Weighted clusters for the spin-1/2 Heisenberg model on the Kekulé honeycomb lattice, J = (0.4, 1)

Spins 1/2 sit on the infinite Kekulé honeycomb lattice. Its 2D cell has six sites (A1 to A6), and A6(0,−1) is A6 shifted by (0,−1) cells. Each cell's nine bonds form two symmetry classes:
class 1, J₁ = 0.4: A1–A2, A1–A4, A2–A3, A3–A6, A4–A5, A5–A6 (making hexagons)
class 2, J₂ = 1: A1–A6(0,−1), A2–A5(1,−1), A3–A4(1,0) (making dimers)
H = Σ J Sᵢ·Sⱼ counts each bond once, with ħ = 1. Bound the ground-state energy per site, e.

Bounds are rounded outwards (lower ones down, upper ones up), and a tiny safety margin can shift even round values. Unless stated otherwise, gaps and percentages come from the printed numbers.

Let c₁, c₂ be the means of ⟨S·S⟩ over each class. Then e = 0.4 c₁ + 0.5 c₂. Adding angular momenta shows c₂ ≥ −3/4 on a bond and c₁ + c₂ ≥ −1 on a two-arm star (A1, A2, A6(0,−1)). Multiplying by 0.1 and 0.4 and summing gives e ≥ −0.4750.

Any state bounds e from above. These repeat a unit along the given cell vectors, perhaps with commuting or disjoint gates on top, so that interval arithmetic can evaluate them on the infinite lattice.
optimized unit | repeated by | e ≤
six unentangled spins | (1,0) (0,1) | −0.225 + 10⁻⁶
six spins with 9 commuting gates exp(−iθSᶻSᶻ), one a bond, in local axes | (1,0) (0,1) | −0.375 + 10⁻⁶
one 14-site and one 10-site cluster | (2,−2) (1,1) | −0.3859
one 14-site and one 10-site cluster joined by six 4-site gates | (2,0) (0,2) | −0.3907

For Anderson's cluster bound, spread one cell's total couplings, 2.4 for c₁ and 3 for c₂, over the matching terms in a cluster, to make an operator W. Averaged over its symmetry copies, ⟨W⟩ = 6e in the ground state, so e ≥ λ/6 for its lowest eigenvalue λ. The weights can be tuned, and other terms added with weights that cancel over equivalent places, since neither changes that average. These are six of 44 clusters tried with tuned weights, each the best trade-off of bound and simplicity in its size range, except V, picked as a weaker contrast:
I, A1 with its three neighbours: A1, A6(0,−1), A2, A4
II, A1 with its three neighbours and four further sites: A1, A6(0,−1), A2, A4, A3(−1,0), A5(1,−1), A3(0,−1), A5(0,−1)
III, a class-2 bond with its four neighbours and five further sites: A1, A6(0,−1), A4, A2, A5(0,−1), A3(0,−1), A2(−1,0), A3(−1,0), A5(1,−1), A4(1,−1), A3
IV, A1 with its three neighbours and eight further sites: A1, A6(0,−1), A2, A4, A3(−1,0), A5(1,−1), A3(0,−1), A5(0,−1), A3, A5, A2(−1,0), A4(1,−1)
V, a class-1 hexagon with its six neighbours: A1, A2, A3, A6, A5, A4, A1(0,1), A3(−1,0), A4(1,0), A6(0,−1), A2(−1,1), A5(1,−1)
VI, a class-2 bond with its four neighbours and eight further sites: A1, A6(0,−1), A2, A4, A3(0,−1), A5(0,−1), A2(−1,0), A3(−1,0), A4(1,−1), A5(1,−1), A3, A5, A2(0,−1), A4(0,−1)

The table has certified lower bounds on e, with the number of free weights in brackets. The gap is from a row's best bound to the best trial state's energy, relative to that energy's magnitude, 0.3907.
cluster | sites | bonds by class | equal weights | tuned weights | added pair terms | added four-site terms | gap | seconds
I | 4 | 2+1 | −0.4200 | none free | none free | none free | 7.5% | <0.1
II | 8 | 4+3 | −0.4255 | −0.4029 (2) | −0.4005 (7) | −0.4005 (18) | 2.5% | 0.2
III | 11 | 7+5 | −0.4098 | −0.3994 (10) | −0.3981 (41) | not run | 1.9% | 4
IV | 12 | 8+5 | −0.4070 | −0.3987 (5) | −0.3973 (22) | not run | 1.7% | 0.7
V | 12 | 6+6 | −0.4098 | none free | none free | none free | 4.9% | 0.2
VI | 14 | 10+5 | −0.4067 | −0.3983 (3) | −0.3972 (12) | not run | 1.7% | 2
On VI, tuned weights close 53% of the gap from −0.4067 and added pair terms 6.9%. The 11 sites of III beat the 12 of V by 0.0117.

Number the sites of IV from 1 to 12. Each row's terms share its weight evenly.
for | terms | equal weight | mean in a ground state of that W | tuned weight
c₁ | 1–3, 1–4 | 0.6 | −0.154 | 1.2
c₁ | 2–7, 2–8 | 0.6 | −0.155 | 0.9
c₁ | 3–9, 4–10 | 0.6 | −0.270 | 0.2
c₁ | 5–11, 6–12 | 0.6 | −0.170 | 0.1
c₂ | 1–2 | 0.6 | −0.658 | 2.1
c₂ | 3–6, 4–5 | 1.2 | −0.634 | 0.7
c₂ | 7–12, 8–11 | 1.2 | −0.697 | 0.2
Equal weights let c₁ be −0.270 on 3–9 but −0.154 on the equivalent 1–3. Tuning gives these two terms the weights 0.10 and 0.60, and both means become −0.148 in a mixture of the tuned W's lowest states. For total Sᶻ = 0, 1, 2, 3, 4, W's lowest levels are −2.3925, −2.3925, −2.3098, −2.2036, −1.7894, and no other sector goes below the least of them. With these rounded weights, interval Cholesky factorization proves W ≥ −2.3925, so e ≥ −0.3988. The table's −0.3987 comes from a separate certificate, with the weights tuned to seven decimals.

That optimum still tells apart operators that the lattice makes equivalent. Added terms equalize the sets (a) and (b) in turn, each the best of up to four tried, using nine of the 17 further free weights.
set | added terms | mean just before its turn | weight
(a) | S·S on 1–9, 1–10 | 0.049 | −0.16
(a) | S·S on 3–4 | 0.076 | 0.06
(a) | S·S on 7–8 | 0.123 | 0.09
(a) | S·S on 9–10 | 0.241 | 0.01
(b) | S·S on 1–5, 1–6 | 0.111 | −0.05
(b) | S·S on 1–7, 1–8 | 0.112 | 0.26
(b) | S·S on 2–3, 2–4 | 0.112 | 0.04
(b) | S·S on 2–11, 2–12 | 0.110 | −0.49
(b) | S·S on 3–12, 4–11 | 0.117 | −0.03
(b) | S·S on 5–8, 6–7 | 0.118 | 0.07
(b) | S·S on 5–10, 6–9 | 0.125 | 0.2
The seven earlier weights are now 1.17, 0.94, 0.26, 0.03, 2.4, 0.48, 0.12. With this rounding, W ≥ −2.3854, so e ≥ −0.3976, a gain of 0.0012. With unrounded weights, the two steps bring 73% and 27% of the gain. The table's −0.3973 comes from a separate certificate, with all 22 free weights tuned to seven decimals.

The best lower bound is the table's entry for VI with added pair terms, whose certificate isn't printed. So −0.3972 ≤ e ≤ −0.3907, which is 0.1657 to 0.1722 below the unentangled state's −0.225. Quantum Monte Carlo on 864 sites at temperature 1/40 gives an uncertified −0.3942 ± 0.0001, 46% of the way from the lower bound to the upper.
uncertified mean | optimum of cluster VI | best trial state | difference × coefficient in e
c₁ | −0.1365 | −0.0869 | 0.0198
c₂ | −0.6852 | −0.7119 | −0.0134
The last column adds up to 0.0064, which differs from cluster VI's gap of 0.0065 owing to rounding.

Retuning cluster IV, without added terms, at other values of J₁ gives these bounds, beside its uncertified means:
J₁ | e ≥ | c₁ | c₂
−0.2 | −0.3787 | 0.04 | −0.74
0 | −0.3751 | 0.00 | −0.75
0.2 | −0.3797 | −0.05 | −0.74
0.6 | −0.4413 | −0.27 | −0.55
0.8 | −0.5049 | −0.35 | −0.45
1.2 | −0.6605 | −0.41 | −0.33
Used as a trial state at another J₁, the original ground state has energy e + (c₁)(J₁ − 0.4), which can't be below that row's bound. Since e ≤ −0.3907, J₁ = 0.6 gives c₁ ≥ (−0.4413 + 0.3907)/0.2 ≥ −0.253 and J₁ = 0.2 gives c₁ ≤ (−0.3797 + 0.3907)/(−0.2) ≤ −0.055.